Two electrons on a sphere, between two solvable couplings

Two electrons on the surface of a sphere in ℝ³ have H = −½(∇₁² + ∇₂²) + V, with V = 25/r along the chord r, for unit radius. For a radius of 25 bohr the energy is E/625 hartree. E is the lowest level of symmetry ³D°, whose states are functions of r times (x₁y₂ − x₂y₁)(z₁ + z₂) + (x₁z₂ − x₂z₁)(y₁ + y₂).

Bounds are rounded outwards (lower ones down, upper ones up), and λ's fraction of the way between the solvable couplings is rounded down. Relative errors come from the printed numbers.

Write the state as f(r) times the free state with orbital momenta 1 and 2. On f, H = 4 + K + V, and means ⟨…⟩ have the weight r³(4 − r²)² on [0, 2]. Here Krᵏ = ¼k(k + 8) rᵏ − k(k + 2) rᵏ⁻². With V = λ/r and ε = E − 4, f = Σcₖrᵏ needs k(k + 2)cₖ = λcₖ₋₁ + [¼(k − 2)(k + 6) − ε]cₖ₋₂, with c₀ = 1.

To end at degree 5 the series needs ε = 65/4, and then c₁ = (1/3)λ, c₂ = −65/32 + (1/24)λ², c₃ = −(643/1440)λ + (1/360)λ³, c₄ = 975/1024 − (659/17280)λ² + (1/8640)λ⁴, c₅ = (208483/1612800)λ − (149/86400)λ³ + (1/302400)λ⁵ and c₆ = −5525/65536 + (1409659/232243200)λ² − (383/8294400)λ⁴ + (1/14515200)λ⁶. The largest zero of c₆, λ ≈ 22.3250, gives the nodeless ground state f ≈ 1 + 7.442r + 18.74r² + 20.94r³ + 10.70r⁴ + 2.036r⁵.

To end at degree 6 the series needs ε = 21, and then c₁ = (1/3)λ, c₂ = −21/8 + (1/24)λ², c₃ = −(71/120)λ + (1/360)λ³, c₄ = 7/4 − (151/2880)λ² + (1/8640)λ⁴, c₅ = (1487/5600)λ − (253/100800)λ³ + (1/302400)λ⁵, c₆ = −21/64 + (2753/179200)λ² − (179/2419200)λ⁴ + (1/14515200)λ⁶ and c₇ = −(35603/1411200)λ + (8801/20321280)λ³ − (31/21772800)λ⁵ + (1/914457600)λ⁷. The largest zero of c₇, λ ≈ 29.7173, gives likewise f ≈ 1 + 9.906r + 34.17r² + 55.32r³ + 45.71r⁴ + 18.66r⁵ + 2.983r⁶.

ε(λ) is concave, being a minimum of linear functions, and λ = 25 lies at least 0.36186 of the way from 22.3250 to 29.7173, so ε ≥ 65/4 + 0.36186 × 19/4 ≥ 17.968. The two exact states, used as trial states, give the tangents 65/4 + 2.675 × 0.65265 ≤ 17.996 and 21 − 4.7173 × 0.63370 ≤ 18.011, whose slopes are their means of 1/r.

At λ = 25 itself, take ε = 17.93, the best from a scan, and stop at degree 6, working with exact coefficients and rounding only for display:
f ≈ 1 + (25/3)r + 23.800r² + 30.95625r³ + 19.424r⁴ + 5.3124r⁵ + 0.36725r⁶
(K + V − 17.93)f ≈ 0.2564r⁵ + 1.127r⁶.
Both are positive, so Barta gives ε ≥ 17.93.
With 18.25 and degree 5:
f ≈ 1 + (25/3)r + (2281/96)r² + 30.712r³ + 18.874r⁴ + 4.7064r⁵
(K + V − 18.25)f ≈ −0.2999r⁴ − 9.413r⁵.
Their signs differ everywhere, so the mean energy is lower and ε ≤ 18.25.

⟨Krᵏ⟩ = 0 and ⟨r⟩ = 128/105 give ⟨r²⟩ = 8/5, ⟨r³⟩ = 512/231, ⟨r⁴⟩ = 16/5, ⟨r⁵⟩ = 2048/429, ⟨r⁶⟩ = 256/35, ⟨r⁷⟩ = 8192/715 and ⟨r⁸⟩ = 128/7, and so on. So Barta's unrounded f has ⟨f²⟩ ≈ 67048, mean 17.93 + 0.0552688 and variance 0.000281. The series ends at degree 6 with one change of sign at λ ≈ 18.51, where the second level is therefore at least 21, and it rises with λ, so Temple subtracts 0.000281/(21 − 17.9852688).

Against the estimate ε ≈ 17.98523321 from 14 powers:
method | ε | relative error
chord | ≥ 17.968 | 0.096%
series of degree 6 | ≥ 17.93 | 0.31%
Temple | ≥ 17.985175 | 0.00032%
better tangent | ≤ 17.996 | 0.060%
series of degree 5 | ≤ 18.25 | 1.5%
mean of Barta's f | ≤ 17.985269 | 0.00020%
Hence 21.985175 ≤ E ≤ 21.985269.